Ground-state conditions on ⟨ZZ⟩ for the spin-1/2 XXZ model in a field on the bilayer prismatic pentagonal lattice, J = (1, 1, 1, 1, 1), Δ = 0.5, h = 1.5

Spins 1/2 with Pauli matrices X, Y, Z sit on the infinite bilayer prismatic pentagonal lattice. Its 2D cell has six sites (A1, A2, B1 to B4), and B3(−1,0) is B3 shifted by (−1,0) cells. Each cell's 13 bonds form five symmetry classes:
class 1, J₁ = 1: B1–B3, B1–B3(−1,0), B2–B4, B2–B4(−1,0) (in a layer, making chains)
class 2, J₂ = 1: A1–B2, A1–B4(0,−1), A2–B1, A2–B3(0,−1) (in a layer, making three-site paths)
class 3, J₃ = 1: A1–A1(1,0), A2–A2(1,0) (in a layer, making chains)
class 4, J₄ = 1: B1–B2, B3–B4 (rungs, making dimers)
class 5, J₅ = 1: A1–A2 (rungs, making dimers)
H = Σ J (XᵢXⱼ + YᵢYⱼ + Δ ZᵢZⱼ) − h Σ Zᵢ counts each bond once, with Δ = 0.5 and h = 1.5. Bound z₁, the mean of ⟨ZZ⟩ over the class-1 bonds, from both sides, for every periodic state that has the least energy per site, e.

Bounds and ranges are rounded outwards (lower ends down, upper ends up). Widths and percentages come from the printed numbers.

Let t₁, t₂, t₃, t₄, t₅ be the means of ⟨XX + YY⟩ over each class, z₁, z₂, z₃, z₄, z₅ those of ⟨ZZ⟩ over each class and m(A), m(B) those of ⟨Z⟩ over each letter's sites. Then e = (2/3)t₁ + (2/3)t₂ + (1/3)t₃ + (1/3)t₄ + (1/6)t₅ + (1/3)z₁ + (1/3)z₂ + (1/6)z₃ + (1/6)z₄ + (1/12)z₅ − 0.5 m(A) − m(B). Averaged over spin rotations about z, a bond has ⟨XX⟩ = ⟨YY⟩ = t/2. A ground state is stationary, ⟨[H, O]⟩ = 0 for any local O. It is also stable, ⟨P†[H, P]⟩ ≥ 0, as no local operator P can lower its energy (Bratteli–Kishimoto–Robinson). Both conditions are linear in the state, so they survive averaging over symmetries.

Call B1 site 0 and its neighbours B3, B3(−1,0), A2, B2 sites 1 to 4. Then
  [H, X₀]/2i = −1.5 Y₀ + 0.5 Y₀Z₁ + 0.5 Y₀Z₂ + 0.5 Y₀Z₃ + 0.5 Y₀Z₄ − Z₀Y₁ − Z₀Y₂ − Z₀Y₃ − Z₀Y₄
  [H, Y₀]/2i = 1.5 X₀ − 0.5 X₀Z₁ − 0.5 X₀Z₂ − 0.5 X₀Z₃ − 0.5 X₀Z₄ + Z₀X₁ + Z₀X₂ + Z₀X₃ + Z₀X₄
For P = aX₀ + ibY₀, stability reads a²(1.5 m(B) − z₁ − 0.5 z₂ − 0.5 z₄ − t₁ − 0.5 t₂ − 0.5 t₄) + 2ab(−1.5 + 1.5 m(B) + 0.5 m(A)) + b²(1.5 m(B) − z₁ − 0.5 z₂ − 0.5 z₄ − t₁ − 0.5 t₂ − 0.5 t₄) ≥ 0 for all real a and b. In particular a = ±b gives 6m(B) − 2z₁ − z₂ − z₄ − 2t₁ − t₂ − t₄ − 3 + m(A) ≥ 0 and −2z₁ − z₂ − z₄ − 2t₁ − t₂ − t₄ + 3 − m(A) ≥ 0.

Any state bounds e from above. These repeat a unit along the given cell vectors, perhaps with commuting or disjoint gates on top, so that interval arithmetic can evaluate them on the infinite lattice.
optimized unit | repeated by | e ≤
24 unentangled spins | (2,0) (1,−2) | −1.9742
24 spins with 52 commuting gates exp(−iθSᶻSᶻ), one a bond, in local axes | (2,0) (1,−2) | −2.2473
one 16-site and one 8-site cluster | (2,0) (0,2) | −2.2083
one 16-site and one 8-site cluster joined by three 4-site and four 3-site gates | (2,0) (1,−2) | −2.2893

The matrix ⟨P†Q⟩ over any list of operators is positive semidefinite in every state. A ground state averaged over symmetries keeps its energy, so entries can be equated under translations and 8 point operations, and many vanish or coincide by spin symmetries and time reversal. Optimizing over the remaining entries, or moments, is a semidefinite program, whose dual certificate is verified in interval arithmetic. Lists are centred on A1 and B1, with 1 included, and reach is the sum of an operator's sites' distances from the centre, in bonds. This positivity uses X, Y, Z to reach 2 (60+45); H's own bond strings to reach 1 (15+12); other Pauli strings on bonds to reach 1 (30+24); products of spins two steps apart to reach 2 (216+144). Stability uses X, Y, Z to reach 1 (18+15); bond strings to reach 1 (45+36). The equations come from those short products O of two listed operators whose commutator needs no new moment. Each row minimizes and maximizes z₁, and also e where no trial energy is assumed.
row | constraints | moments | equations | z₁ | width, of the possible 2 | e | seconds for z₁
1 | positivity, and e at most the unentangled state's | 1157 | 0 | −0.887 to 0.567 | 73% | ≥ −2.6015 | 2
2 | positivity, and e at most the best trial state's | 1157 | 0 | −0.725 to 0.281 | 50% | ≥ −2.6015 | 2
3 | positivity and stationarity, with no trial state | 1157 | 25 | −1.000 to 1.000 | 100% | −2.6012 to 2.7312 | 1
4 | row 3, and stability for P on one site | 1157 | 25 | −1.000 to 0.959 | 98% | −2.6012 to −0.5357 | 2
5 | row 3, and stability for sums of one-site operators | 1157 | 25 | −0.881 to 0.700 | 79% | −2.6012 to −0.5839 | 2
6 | row 5, with bond strings in those sums | 1157 | 25 | −0.782 to 0.500 | 64% | −2.6006 to −0.9911 | 2
7 | row 6 without stationarity | 1157 | 0 | −0.812 to 0.509 | 66% | −2.6012 to −0.9906 | 2
8 | row 6, and e at most the best trial state's | 1157 | 25 | −0.681 to 0.244 | 46% | ≥ −2.6006 | 3
9 | row 8 with longer lists | 3451 | 116 | −0.581 to 0.172 | 38% | ≥ −2.5586 | 37

Row 9 takes H's own bond strings to reach 3 (69+51); three-spin products to reach 2 (270+162) for positivity and X, Y, Z to reach 2 (60+45) for stability. The trial energy alone (row 2) leaves a window of 1.006, stability and stationarity alone (row 6) leave 1.282, and together (row 8) they leave 0.925. With no wavefunction at all, the conditions prove e ≤ −0.9911, which is weaker than even the unentangled state.

The rows' certificates aren't printed. Row 9 gives the best lower bound on e, and a trial state the best upper one. So −2.5586 ≤ e ≤ −2.2893, which is 0.3151 to 0.5844 below the unentangled state's −1.9742.
The result is −0.581 ≤ z₁ ≤ 0.172, from row 9. The unentangled state has 0.080, and the best trial state has −0.168. Row 8 also bounds other symmetry-averaged means:
mean | proved range
t₁ | −1.328 to −0.158
t₂ | −1.377 to −0.048
t₃ | −1.352 to 0.633
XX on A1–B1 (2 steps apart) | −0.140 to 0.587
XX on A1–A2(1,0) (2 steps apart) | −0.490 to 0.598
XX on A1–B3 (3 steps apart) | −0.525 to 0.356

At other fields, row 6 needs no trial state to give:
h | z₁ | e | width of e's range, relative to its lower end
0.5 | −0.786 to 0.415 | −2.4840 to −0.7449 | 70%
1 | −0.785 to 0.446 | −2.5274 to −0.8121 | 68%
2 | −0.771 to 0.574 | −2.7028 to −1.2728 | 53%
2.5 | −0.730 to 0.686 | −2.8356 to −1.6296 | 43%
3.5 | −0.469 to 0.924 | −3.2094 to −2.4519 | 24%